Ground state of 9 particles with the inverse-cube repulsion 1/r³ on a cone

9 identical classical particles lie on the cone z = 0.5ρ, ρ ≤ 1 (ρ is the distance from the z axis). Each of the 36 pairs adds v = 1/r³, with r the straight-line distance. Enclose the lowest energy E₀ over all configurations.

Bounds, including the cost of any other n, are rounded outwards (lower ones down, upper ones up). Gaps come from the printed bounds.

The tangent in r² at r = 1.5 gives v ≥ 0.74074 − 0.19754r² (rounded outwards). All points lie in a ball of squared radius 1, so Σ_pairs r² ≤ 81, and E₀ ≥ 10.6. A regular 9-gon at ρ = 1 has the distances 0.684, 1.286, 1.732, 1.97. Unrounded, they give v = 3.124, 0.4707, 0.1925, 0.1309, so E₀ ≤ 35.27.

The best of 600 numerical descents (point group C8v), with its particles grouped by place on the meridian, and with distances and energies from the unrounded positions:
particles | ρ | z | azimuths φ (°) | nearest r | Σv within
1 | 0 | 0 | – | 1.118 | 0
8 | 1 | 0.5 | 0 45 90 135 180 225 270 315 | 0.765 | 22.440068
Pairs between rows add 5.724334. The total, verified and rounded up, gives E₀ ≤ 28.1645.

Let K(x, x′) = Σ_m K_m(s, s′) cos m(φ − φ′), s being the place on the meridian. If each K_m is a positive semidefinite form in a few functions of s, then Σ_ij K, with i = j included, is a sum of squares. Subtracting it and sharing the one-body terms among the pairs gives E₀ ≥ 36 min [v − 2K(x, x′) + W(x) + W(x′)] with W = −K(x, x)/8. With functions adapted to the trial configuration above, a semidefinite program picks K at sampled positions, and the minimum is then bounded rigorously on small cells that cover all positions. Its dual, the relaxed optimum, is a pair distribution that no configuration need have. The table gives its (uncertified) particle count and mean z in zones cut midway between the rows above, omitting zones with under 0.01 and merging neighbours whose means nearly coincide. Gaps are relative to 9a|v′(a)| = 60.3, with a = 0.765 the median nearest distance.
functions for m = 0, 1, … | relaxed optimum | lower bound | gap | seconds
3 1 1 | 9 at 0.5 | 17.4 | 18% | 6.1
3 2 1 1 1 | 1 at ≈0, 8 at 0.5 | 25.82 | 3.9% | 4.9
5 3 2 2 1 1 1 | 1 at ≈0, 8 at 0.5 | 28.1586 | 0.0098% | 5.4

A harmonic costs nothing on a thin ring where its own sum vanishes. On the trial's largest row, the unrounded angles give Σ_ij cos m(φ − φ′) = 0 for m = 1 to 6. Most of the best kernel's gap of 0.0059 is lost in passing from sampled positions to whole cells.

The number n of particles with z < 0.25 is 1 in the trial and 1 in the best kernel's relaxed optimum. Once n is fixed, pairs with two, one or no particles there can have separate minima. For n = 1 a new kernel gives 8 × 0.6376686 + 28 × 0.8235595 ≥ 28.1610. One more kernel is made for n = 0 and one for n = 2 to 9 together (18 s in all), and each n takes the best bound from any kernel, the earlier ones included:
n | E, at least
0 | 32.2207
1 | 28.1610
2 | 30.4613
3 | 33.3777
4 to 9 | 36.5567
Every ground state thus has n = 1, and any other n costs at least 2.2 more. In all, 28.1610 ≤ E₀ ≤ 28.1645, a gap of 0.0058% against the tangent's 29%.